Anticommutators of three-fermion operators for the Hubbard model on a graph of seven sites and nine bonds

The number of electrons is free. H is the hopping below for each spin, plus U(n↑ − ½)(n↓ − ½) on each site. Enclose the lowest eigenvalue E₀ for
  (a) the hopping (−2c₁†c₂ − 2c₁†c₃ − 3c₁†c₄ − 2c₂†c₄ − 3c₂†c₅ − 2c₃†c₄ − 3c₃†c₅ − 3c₅†c₆ − 3c₆†c₇ + h.c.), with U = 8
  (b) the hopping (−c₁†c₂ − c₁†c₃ − c₁†c₄ − c₂†c₄ − 4c₂†c₅ − c₃†c₄ − 4c₃†c₅ − c₅†c₆ − 3c₆†c₇ + h.c.), with U = 8
  (c) the hopping (−4c₁†c₂ − 4c₁†c₃ − 4c₁†c₄ − 4c₂†c₄ − c₂†c₅ − 4c₃†c₄ − c₃†c₅ − c₅†c₆ − c₆†c₇ + h.c.), with U = 8, 8, 8, 8, 8, 8, 24 site by site
  (d) the hopping (−2c₁†c₂ − 2c₁†c₃ − c₁†c₄ − 2c₂†c₄ − c₂†c₅ − 2c₃†c₄ − c₃†c₅ − 4c₅†c₆ − 2c₆†c₇ + h.c.), with U = 8, 8, 8, 8, 24, 8, 24 site by site

Bounds are rounded outwards (lower ones down, upper ones up). Percentages come from the rounded numbers as printed.

(a) For the annihilator χ of one site and spin, let ζ = 2n − 1 for the opposite spin there. Let η be (U/8)ζχ plus each neighbour's annihilator times a share of that bond's hopping. Then η†η + ηη† is the number r², the sum of the squared coefficients. With A = rχ + η and B = rχ − η, A†A + BB† = 2r(r + K), where K is the site's shares of the bonds plus half its interaction. So K ≥ −r. Take
  at c₁, η = ζc₁ − c₂ − c₃ − (3/2)c₄, r² = 1 + 1 + 1 + 9/4 = 21/4
  at c₂, η = ζc₂ − c₁ − c₄ − c₅, r² = 1 + 1 + 1 + 1 = 4
  at c₃, η = ζc₃ − c₁ − c₄ − c₅, r² = 1 + 1 + 1 + 1 = 4
  at c₄, η = ζc₄ − (3/2)c₁ − c₂ − c₃, r² = 1 + 9/4 + 1 + 1 = 21/4
  at c₅, η = ζc₅ − 2c₂ − 2c₃ − (3/2)c₆, r² = 1 + 4 + 4 + 9/4 = 45/4
  at c₆, η = ζc₆ − (3/2)c₅ − 2c₇, r² = 1 + 9/4 + 4 = 29/4
  at c₇, η = ζc₇ − c₆, r² = 1 + 1 = 2
Each bond's two shares add up to its hopping, so H is the sum of the K over sites and spins, and E₀ ≥ −2(√21/2 + 2 + 2 + √21/2 + 3√5/2 + √29/2 + √2) = −8 − 2√2 − 3√5 − 2√21 − √29 ≥ −32.0870.

For an upper bound, use a product of dimers, between which hopping has mean 0. A dimer with hopping t and repulsions U and U′ has the ground-state energy −√(4t² + (U + U′)²/16), and a lone electron has −U/4. Take the dimers 1–4, 2–5 and 6–7, and one electron on each remaining site. Then E₀ ≤ −√(36 + 16) − √(36 + 16) − √(36 + 16) − 2 = −2 − 6√13 ≤ −23.6333.

Hence −32.0870 ≤ E₀ ≤ −23.6333, a gap of 88% of the trial energy's depth below the level of separate atoms (at −14).

(b) Take
  at c₁, η = ζc₁ − (1/2)c₂ − (1/2)c₃ − (1/2)c₄, r² = 1 + 1/4 + 1/4 + 1/4 = 7/4
  at c₂, η = ζc₂ − (1/2)c₁ − (1/2)c₄ − c₅, r² = 1 + 1/4 + 1/4 + 1 = 5/2
  at c₃, η = ζc₃ − (1/2)c₁ − (1/2)c₄ − c₅, r² = 1 + 1/4 + 1/4 + 1 = 5/2
  at c₄, η = ζc₄ − (1/2)c₁ − (1/2)c₂ − (1/2)c₃, r² = 1 + 1/4 + 1/4 + 1/4 = 7/4
  at c₅, η = ζc₅ − 3c₂ − 3c₃ − (1/2)c₆, r² = 1 + 9 + 9 + 1/4 = 77/4
  at c₆, η = ζc₆ − (1/2)c₅ − (3/2)c₇, r² = 1 + 1/4 + 9/4 = 7/2
  at c₇, η = ζc₇ − (3/2)c₆, r² = 1 + 9/4 = 13/4
So E₀ ≥ −2(√7/2 + √10/2 + √10/2 + √7/2 + √77/2 + √14/2 + √13/2) = −2√7 − 2√10 − √13 − √14 − √77 ≥ −27.7383.

Take the dimers 1–2, 3–5 and 6–7, and one electron on each remaining site. Then E₀ ≤ −√(4 + 16) − √(64 + 16) − √(36 + 16) − 2 = −2 − 6√5 − 2√13 ≤ −22.6275.

Hence −27.7383 ≤ E₀ ≤ −22.6275, a gap of 59% of the trial energy's depth below the level of separate atoms (at −14).

(c) Take
  at c₁, η = ζc₁ − (5/2)c₂ − (5/2)c₃ − 2c₄, r² = 1 + 25/4 + 25/4 + 4 = 35/2
  at c₂, η = ζc₂ − (3/2)c₁ − (3/2)c₄ − (1/2)c₅, r² = 1 + 9/4 + 9/4 + 1/4 = 23/4
  at c₃, η = ζc₃ − (3/2)c₁ − (3/2)c₄ − (1/2)c₅, r² = 1 + 9/4 + 9/4 + 1/4 = 23/4
  at c₄, η = ζc₄ − 2c₁ − (5/2)c₂ − (5/2)c₃, r² = 1 + 4 + 25/4 + 25/4 = 35/2
  at c₅, η = ζc₅ − (1/2)c₂ − (1/2)c₃ − (1/2)c₆, r² = 1 + 1/4 + 1/4 + 1/4 = 7/4
  at c₆, η = ζc₆ − (1/2)c₅ − (1/2)c₇, r² = 1 + 1/4 + 1/4 = 3/2
  at c₇, η = 3ζc₇ − (1/2)c₆, r² = 9 + 1/4 = 37/4
So E₀ ≥ −2(√70/2 + √23/2 + √23/2 + √70/2 + √7/2 + √6/2 + √37/2) = −√6 − √7 − 2√23 − √37 − 2√70 ≥ −37.5029.

Take the dimers 1–2, 3–4 and 5–6, and one electron on each remaining site. Then E₀ ≤ −√(64 + 16) − √(64 + 16) − √(4 + 16) − 6 = −6 − 10√5 ≤ −28.3606.

Hence −37.5029 ≤ E₀ ≤ −28.3606, a gap of 88% of the trial energy's depth below the level of separate atoms (at −18).

(d) Take
  at c₁, η = ζc₁ − c₂ − c₃ − (1/2)c₄, r² = 1 + 1 + 1 + 1/4 = 13/4
  at c₂, η = ζc₂ − c₁ − c₄ − (1/2)c₅, r² = 1 + 1 + 1 + 1/4 = 13/4
  at c₃, η = ζc₃ − c₁ − c₄ − (1/2)c₅, r² = 1 + 1 + 1 + 1/4 = 13/4
  at c₄, η = ζc₄ − (1/2)c₁ − c₂ − c₃, r² = 1 + 1/4 + 1 + 1 = 13/4
  at c₅, η = 3ζc₅ − (1/2)c₂ − (1/2)c₃ − 3c₆, r² = 9 + 1/4 + 1/4 + 9 = 37/2
  at c₆, η = ζc₆ − c₅ − (1/2)c₇, r² = 1 + 1 + 1/4 = 9/4
  at c₇, η = 3ζc₇ − (3/2)c₆, r² = 9 + 9/4 = 45/4
So E₀ ≥ −2(√13/2 + √13/2 + √13/2 + √13/2 + √74/2 + 3/2 + 3√5/2) = −3 − 3√5 − 4√13 − √74 ≥ −32.7328.

Take the dimers 1–2, 3–4 and 5–6, and one electron on each remaining site. Then E₀ ≤ −√(16 + 16) − √(16 + 16) − √(64 + 64) − 6 = −6 − 16√2 ≤ −28.6274.

Hence −32.7328 ≤ E₀ ≤ −28.6274, a gap of 62% of the trial energy's depth below the level of separate atoms (at −22).